Pairing of 18 active electrons in levels of a periodic 4×6 tight-binding lattice: quasi-spin bounds

Above one frozen level, the model keeps six levels at ε = 0, 1, 2, 3, 4, 5 (in model units), with room for Ω = 2, 2, 6, 2, 6, 2 time-reversed pairs. All 18 electrons are paired (seniority 0). With p_j pairs in level j, and S₊ = Σ S_j₊ creating a pair in any state,
H = 2 p₂ + 4 p₃ + 6 p₄ + 8 p₅ + 10 p₆ − G S₊S₋, G = 0.4.
Bound the lowest energy E in this sector.

Bounds are rounded outwards (lower ones down, upper ones up), and the terms that go into them to the safe side. Gaps come from the printed numbers, unless stated otherwise.

The levels are quasi-spins 1, 1, 3, 1, 3, 1, with S_j₊S_j₋ = p_j(Ω_j − p_j + 1). The Fermi sea p = (2, 2, 5, 0, 0, 0) gives E ≤ 24 − 0.4·(2·1 + 2·1 + 5·2) = 18.4. The total quasi-spin is ≤ 10, so its Casimir gives S₊S₋ ≤ 9·12 = 108 and E ≥ 24 − 0.4·108 = −19.2. The state φ that attains 108 fills each level to 9/20, and has energy (9/20)·108 − 43.2 ≤ 5.40.

Cauchy–Schwarz. With weights w = 0.12, 0.12, 0.31, 0.12, 0.24, 0.09 of sum 1, S₊S₋ ≤ Σ S_j₊S_j₋/w_j, so H ≥ Σ f_j(p_j) with convex f_j:
f₁ = −(0.4/0.12) p(3 − p), increments −6.67, 0
f₂ = 2 p − (0.4/0.12) p(3 − p), increments −4.67, 2.00
f₃ = 4 p − (0.4/0.31) p(7 − p), increments −3.74, −1.16, 1.42, 4.00, 6.58, 9.16
f₄ = 6 p − (0.4/0.12) p(3 − p), increments −0.67, 6.00
f₅ = 8 p − (0.4/0.24) p(7 − p), increments −2.00, 1.33, 4.67, 8.00, 11.33, 14.67
f₆ = 10 p − (0.4/0.09) p(3 − p), increments 1.11, 10.00
The 9 smallest increments end at 1.33 (next: 1.42) and give p = (2, 1, 2, 1, 2, 1), so E ≥ −6.667 − 4.667 − 4.904 − 0.667 − 0.667 + 1.111 ≥ −16.47.

Pair vibrations (RPA). Close the lowest three levels, with ten pairs and energy 28. Let b = S_j₋/√Ω_j above and S_j₊/√Ω_j below. Then b†b is at most the number of excitations and [b, b†] ≤ 1, so Bogoliubov's sum of squares for true bosons, if stable, still bounds H from below. Give the bosons the coupling 0.089, and bound the other 0.311 of G by the Casimir. The modes solve
2/z + 2/(z − 2) + 6/(z − 4) + 2/(6 − z) + 6/(8 − z) + 2/(10 − z) = 1/0.089.
At z = 5.08 the left side is at most 0.3938 + 0.6494 + 5.5556 + 2.1740 + 2.0548 + 0.4066 < 1/0.089, so this chemical potential is stable, and the roots below that are ≤ 0.16, 2.17 and 5.08. Their shifts from the closed levels give the zero-point energy, and the missing pair counts at the chemical potential, so E ≥ 28 − 5.08 − (0.16 − 0) − (2.17 − 2) − (5.08 − 4) − 0.311·108 ≥ −12.08.

Two-level pieces. Write H as a sum of five pieces, each with one step of the spectrum and a share of G, so that E is at least the sum of their minima. With q pairs above level k, a piece is tridiagonal in q, for two quasi-spins that Perron–Frobenius makes maximal.
k | piece | quasi-spins | q | lowest ≥
1 | 2 q − 0.036 S₊S₋ | 1, 9 | 7 to 9 | 10.784
2 | 2 q − 0.092 S₊S₋ | 2, 8 | 5 to 9 | 2.754
3 | 2 q − 0.132 S₊S₋ | 5, 5 | 0 to 9 | −7.231
4 | 2 q − 0.124 S₊S₋ | 6, 4 | 0 to 8 | −8.148
5 | 2 q − 0.016 S₊S₋ | 9, 1 | 0 to 2 | −1.463
Piece 1 has diagonal (10.904, 12.76, 14.76) and off-diagonal −0.036·(√176, √180). Shifted by −10.784, its pivots are 0.120, 0.0752, 0.87 > 0.
Piece 2 has diagonal (4.112, 5.376, 7.008, 9.008, 11.376) and off-diagonal −0.092·(√264, √420, √432, √288). Shifted by −2.754, its pivots are 1.36, 0.977, 0.614, 0.297, 0.42 > 0.
Piece 5 has diagonal (−1.44, 0.56, 2.624) and off-diagonal −0.016·(√180, √176). Shifted by 1.463, its pivots are 0.0230, 0.0195, 1.8 > 0.
Summing all five, E ≥ −3.31.

Barta. No off-diagonal element of H is positive, so E is at least the least local energy Hψ/ψ of any ψ > 0. With the amplitude Π x_j^p_j on each placement of the 9 pairs, Hψ/ψ = Σ 2ε_j p_j − G[9 + (Σ p_j/x_j)(Σ (Ω_j − p_j) x_j)]. For x = 1, 0.96, 0.732, 0.534, 0.447, 0.377, the five lowest of the 444 fillings p and the highest are
(0, 0, 0, 2, 5, 2): 72 − 0.4·(9 + 20.2361·8.759) ≥ −2.50
(0, 0, 0, 1, 6, 2): 74 − 0.4·(9 + 20.601·8.846) ≥ −2.50
(0, 0, 0, 2, 6, 1): 70 − 0.4·(9 + 19.821·8.689) ≥ −2.49
(2, 0, 0, 2, 5, 0): 52 − 0.4·(9 + 16.932·7.513) ≥ −2.49
(2, 2, 3, 2, 0, 0): 28 − 0.4·(9 + 11.9271·5.632) ≥ −2.47
(0, 2, 4, 0, 1, 2): 48 − 0.4·(9 + 15.09·6.767) ≥ 3.55
So E ≥ −2.50.

The projected BCS state (S₁₊ + 0.79 S₂₊ + 0.61 S₃₊ + 0.47 S₄₊ + 0.36 S₅₊ + 0.29 S₆₊)⁹|0⟩/9! has a squared norm of about 3.54, the t⁹ coefficient of (1 + t)² (1 + 0.6241 t)² (1 + 0.3721 t)⁶ (1 + 0.2209 t)² (1 + 0.1296 t)⁶ (1 + 0.0841 t)². It has ⟨p⟩ ≈ 1.54, 1.34, 3.25, 0.808, 1.67, 0.395 and, from unrounded values, Σ 2ε_j⟨p_j⟩ ≤ 37.83194 and ⟨S₊S₋⟩ ≥ 95.01062, so E ≤ 37.83194 − 0.4·95.01062 ≤ −0.1723. Barta's least and greatest local energies Hψ/ψ for a converged ψ > 0 (444 components, 30 ms) give −0.1804 ≤ E ≤ −0.1803, with ⟨p⟩ ≈ 1.54, 1.34, 3.25, 0.798, 1.68, 0.392. That upper bound is a gain of 18.5803 on the sea, of which this projected state misses 0.043%.

The column G = 0.4 gives the gap from each lower bound above to −0.1803, as a share of that gain. The other two use their own gains, and retuned, unrounded bounds.
method | G = 0.1 | G = 0.4 | G = 1.6 | time
Casimir | 1228% | 102% | 18% | <1 ms
Cauchy–Schwarz | 476% | 88% | 55% | 70 ms
bosons | 221% | 64% | 13% | 0.2 s
two-level pieces | 190% | 17% | 0.88% | 0.1 s
Barta | 179% | 12% | 0.62% | 50 ms